Bound states of a waveguide dead end with one lead

· A · B · ↑
C D E F G H

The lettered columns are 1, 3, 2, 2, 1 and 2 wide, and the rows, from the top, 1 and 2 high. The arrow continues its row or column to infinity. With hard walls, bound the eigenvalues λₙ of −∇² below the continuum.

Bounds are rounded outwards (lower ones down, upper ones up). Gaps and binding energies come from the printed numbers.

The lead is 2 wide, so the continuum's edge is π²/4 = 2.467401. Hersch's method gives each shared border its own number p, and adds p∫ψ² over that border to the energy on one side and −p∫ψ² on the other, which changes nothing in total. Each piece then separates into intervals with these Robin coefficients at their ends (∞ at walls), and λ₁ is at least the lowest piece's level. The table gives each interval's two coefficients and its ground state, with rounded constants and coordinates measured within the piece, and adds up the exact levels, each rounded down.

piece | x ends: ground state | y ends: ground state | level ≥
A | (∞, ∞): sin(πx/3) | (−0.8, ∞): sin(0.759(1−y)) | 1.096 + 0.576 = 1.672
B | (∞, ∞): sin(πx/2) | (−1.2, ∞): sinh(0.790(1−y)) | 2.467 − 0.625 = 1.842
C | (∞, −1.2): sinh(0.790x) | (∞, ∞): sin(πy/2) | −0.625 + 2.467 = 1.842
D | (1.2, 0.8): sin(0.653x + 0.50) | (∞, 0.8): sin(1.10y) | 0.426 + 1.209 = 1.635
E | (−0.8, 0): cosh(0.854(2−x)) | (∞, ∞): sin(πy/2) | −0.730 + 2.467 = 1.737
F | (0, 0.7): cos(0.483x) | (∞, 1.2): sin(1.18y) | 0.233 + 1.396 = 1.629
G | (−0.7, 0.2): cosh(0.872(1−x) + 0.23) | (∞, ∞): sin(πy/2) | −0.761 + 2.467 = 1.706
H | (−0.2, ∞): sin(0.632(2−x)) | (∞, 0.9): sin(1.12y) | 0.399 + 1.261 = 1.660

The lead at H, with p = −0.9, has π²/4 − 0.9² ≥ 1.657. So λ₁ ≥ 1.629.

Cutting off a lead 1.5 widths down with a Robin wall of coefficient κ leaves a tail that costs at least its threshold minus κ². So λₙ is at least the smaller of that and the cut region's n-th level, which finite elements bound by Lehmann–Goerisch. The same functions, with tails that decay at the rate κ, give upper bounds. Binding is the edge minus the upper bound.

n | κ | lower | upper | binding/edge | gap/binding
1 | 0.8474 | 1.74895 | 1.74900 | 29.1% | 0.0070%
2 | 0.6394 | 2.05833 | 2.05840 | 16.6% | 0.017%
3 | 0.1984 | 2.42796 | 2.42801 | 1.60% | 0.13%

Neumann cuts at the arrows' tails leave level 4 at or above 3.086, so exactly three levels lie below the edge. The maps give the trial probabilities in percent (uncertified), with the sign of ψ, or ± where both signs matter.

n = 1, with under 1% in the lead:
 · 14  · <1  ·  ·
 2 77  6  1 <1 <1

n = 2, with 4% in the lead:
  ·  <1   ·  +5   ·   ·
 <1  −2  +8 +53 +14 +14

n = 3, with 49% in the lead:
  ·  <1   ·  −1   ·   ·
 <1  ±1  −6 −13  +2 +28